The first gap of a non-separable three-dimensional optical lattice, without searching the zone

An atom in the infinite continuum has H = −(∂x² + ∂y² + ∂z²) + V, of period 2π in each coordinate, with

V = −1.5 C₁ − C₂ − C₃ + 0.6 C₄ − 0.1 C₅ + 0.2 C₆ − 0.6 C₇
C₁ = cos x
C₂ = cos y
C₃ = cos z
C₄ = cos 2x
C₅ = cos 2y
C₆ = cos y cos z
C₇ = cos x cos y cos z

All quantities are dimensionless, and Eₙ(k) is the nth Bloch level. Bound Δ = min E₂(k) − max E₁(k).

Bounds are rounded outwards (lower ones down, upper ones up). Percentages and bounds on Δ come from the printed numbers.

First compare with separable potentials. For factors in [−1, 1], a product falls short of 1 by at most the sum of their shortfalls, and is at most the mean of their squares. Both bounds are exact at the origin:

−1 + cos y + cos z ≤ C₆ ≤ 1/2 + (1/4) cos 2y + (1/4) cos 2z
−2 + cos x + cos y + cos z ≤ C₇ ≤ 1/2 + (1/6) cos 2x + (1/6) cos 2y + (1/6) cos 2z
V ≥ V₋ = −0.5 − 1.5 cos x + 0.5 cos 2x − 0.8 cos y − 0.2 cos 2y − 0.8 cos z − 0.1 cos 2z
V ≤ V₊ = 1.3 − 2.1 cos x + 0.6 cos 2x − 1.6 cos y − 0.05 cos 2y − 1.6 cos z + 0.05 cos 2z

Their bands are sums of one-dimensional bands, whose edges are periodic or antiperiodic levels. Leaving out the constants:

axis | V₋: band 1 starts above | V₋: band 2 starts above | V₊: band 1 ends below
x | −0.609 | 0.441 | −0.975
y | −0.295 | 0.590 | −0.783
z | −0.277 | 0.573 | −0.754

So E₁ ≤ 1.3 − 0.975 − 0.783 − 0.754 = −1.212 and, exciting along z, E₂ ≥ −0.5 − 0.609 − 0.295 + 0.573 = −0.831. That proves Δ ≥ 0.381.

Next put walls at x, y, z = ±π. Every Bloch state is allowed by free (Neumann) walls, and every state within hard (Dirichlet) walls obeys any Bloch condition. So at all k, E₂ is at least the second free level N₂, and E₁ at most the first hard level D₁. The box's states separate by parity. Term by term V ≥ −(1.5×1 + 1×1 + 1×1 + 0.6×1 + 0.1×1 + 0.2×1 + 0.6×1) = −5, and subdividing the cell proves V ≥ v = −3.42.

The factor cosⁿ(x/2) vanishes on the walls, and has ⟨−∂x²⟩ = n²/(8n − 4) and ⟨cos hx⟩ = n!²/[(n − h)!(n + h)!]. The product with n = 2, 2 and 2 has kinetic energy 1/3 + 1/3 + 1/3, and ⟨C₁⟩ = 2/3, ⟨C₂⟩ = 2/3, ⟨C₃⟩ = 2/3, ⟨C₄⟩ = 1/6, ⟨C₅⟩ = 1/6, ⟨C₆⟩ = 4/9 and ⟨C₇⟩ = 8/27. So D₁ ≤ −1.338, which with the bound from V₋ gives Δ ≥ 0.507.

N₂ is the least of the second all-even free level and the other parities' lowest ones.

In large bases of sines and cosines, Ritz's method and a Schur complement, with V ≥ −3.42 on the omitted functions, give:

walls | first function | its energy | lowest level | second level
free | 1 | 0 | [−1.445, −1.444] | [0.290, 0.291]
free | sin(z/2) | 0.75 | [−0.38863, −0.38862] | –
free | sin(y/2) | 0.75 | [−0.344, −0.343] | –
free | sin(x/2) | 1 | [−0.329, −0.328] | –
free | sin(y/2) sin(z/2) | 1.55 | [0.609, 0.610] | –
free | sin(x/2) sin(z/2) | 1.75 | [0.571, 0.572] | –
free | sin(x/2) sin(y/2) | 1.75 | [0.613, 0.614] | –
free | sin(x/2) sin(y/2) sin(z/2) | 2.625 | [1.614, 1.615] | –
hard | cos(x/2) cos(y/2) cos(z/2) | −1.025 | [−1.38457, −1.38456] | –

So N₂ ≥ −0.38863, from the sin(z/2) level, D₁ ≤ −1.38456, and Δ ≥ 0.99593. Conversely, E₂ ≤ −0.38862 at k = (0, 0, 1/2) and E₁ ≥ −1.38457 at (1/2, 1/2, 1/2), so Δ ≤ 0.99595. Reflected in the walls, a box's states are Bloch states, and here the walls lose nothing within the precision. Smaller bases, with at least one function for each level, fall short of that upper bound on Δ as follows.

kinetic energy up to | free functions | N₂ ≥ | D₁ ≤ | Δ ≥ | relative shortfall | time
1 | 11 | −2.71 | −1.02 | −1.69 | 270% | 38 ms
2.5 | 35 | −1.24 | −1.02 | −0.22 | 122% | 0.1 s
5 | 78 | −0.406 | −1.372 | 0.966 | 3.0% | 48 ms
10 | 184 | −0.3892 | −1.3839 | 0.9947 | 0.13% | 41 ms
20 | 471 | −0.38863 | −1.38456 | 0.99593 | 0.0020% | 71 ms

Moving one pair of walls to 0 and 2π gives N₂ ≥ −1.432 and D₁ ≤ −0.256 for x; N₂ ≥ −1.422 and D₁ ≤ −0.288 for y; N₂ ≥ −1.42 and D₁ ≤ −0.336 for z. Each of these fails to separate the bands.